A ring of 17 squares around 1/4 of a flux quantum

· A · · · ·
· B C D E ·
· F G ○ H ·
I J ○ ○ K ·
L M N O P Q

A flux f = 1/4 threads the hole ○, and the lettered unit squares are field-free, with Neumann walls. Bound the lowest eigenvalue λ₁ of the continuum magnetic Laplacian.

Bounds, including those on the difference between two levels, are rounded outwards (lower ones down, upper ones up). Gaps and that difference come from the printed bounds.

For an upper bound, let ψ have constant modulus, and let its phase change only across the strips from the hole to the outside: D, H, K, N and O of length 1; CG, FG and IJ of length 2. They cross at right angles in G, and add like resistors, to Σ1/length = 13/2, so λ₁ ≤ (π/2)²/(17×13/2) ≤ 0.0224.

From below, split ψ into its means on the squares and a remainder, which costs at least π². That gives 1/λ₁ ≤ 1/a + 1/π², where a is the lowest level of the squares' graph Laplacian, with the phase π/2 on MN. Less 0.0133, that matrix has these Gaussian pivots:

square | neighbours | diagonal | pivot
A | B | 0.9867 | 0.987
B | A C F | 2.9867 | 1.973
C | B D G | 2.9867 | 2.480
D | C E | 1.9867 | 1.583
E | D H | 1.9867 | 1.355
F | B G J | 2.9867 | 2.338
G | C F | 1.9867 | 0.731
H | E K | 1.9867 | 1.166
I | J L | 1.9867 | 1.987
J | F I M | 2.9867 | 1.603
K | H P | 1.9867 | 1.107
L | I M | 1.9867 | 1.322
M | J L N | 2.9867 | 1.032
N | M O | 1.9867 | 1.018
O | N P | 1.9867 | 1.004
P | K O Q | 2.9867 | 1.014
Q | P | 0.9867 | 0.00015

All 17 are positive, so a > 0.0133 and λ₁ ≥ 0.0132. On Crouzeix–Raviart triangles of diameter h:

h | edges | Liu's bound | linear Ritz | gap/Ritz | time
1 | 117 | 0.0145 | 0.0180 | 19% | 10 ms
1/2 | 438 | 0.0154 | 0.0168 | 8.3% | 30 ms
1/4 | 1692 | 0.01578 | 0.01633 | 3.4% | 50 ms
1/8 | 6648 | 0.01593 | 0.01616 | 1.4% | 0.2 s

Given Liu's bound on a higher level, Lehmann–Goerisch with quartic elements encloses two.

f | graph bound | given | λ₁ | λ₂ | strips' bound
1/10 | 0.00214 | λ₃ ≥ 0.303 | 0.002603 to 0.002604 | 0.1901 to 0.1902 | 2π²/5525 ≤ 0.00358
1/5 | 0.00855 | λ₃ ≥ 0.335 | 0.01033 to 0.01034 | 0.1592 to 0.1593 | 8π²/5525 ≤ 0.0143
1/4 | 0.0132 | λ₃ ≥ 0.352 | 0.01604 to 0.01605 | 0.1429 to 0.1430 | π²/442 ≤ 0.0224
3/10 | 0.0189 | λ₃ ≥ 0.367 | 0.02288 to 0.02289 | 0.1270 to 0.1271 | 18π²/5525 ≤ 0.0322
2/5 | 0.0324 | λ₃ ≥ 0.392 | 0.03913 to 0.03914 | 0.09828 to 0.09829 | 32π²/5525 ≤ 0.0572
9/20 | 0.0392 | λ₃ ≥ 0.399 | 0.04708 to 0.04709 | 0.08714 to 0.08716 | 81π²/11050 ≤ 0.0724
1/2 | 0.0427 | λ₃ ≥ 0.401 | 0.05101 to 0.05102 | 0.08214 to 0.08216 | 2π²/221 ≤ 0.0894

At f = 1/2 they avoid crossing by 0.0311 to 0.0312, and the lower quartic state has these probabilities, in percent and uncertified:

   · 10.6    ·    ·    ·    ·
   ·  9.9  8.3  5.1  2.7    ·
   ·  9.7  9.1    ○  0.9    ·
 9.6  9.0    ○    ○  0.1    ·
 9.2  7.9  4.9  2.0  0.6  0.4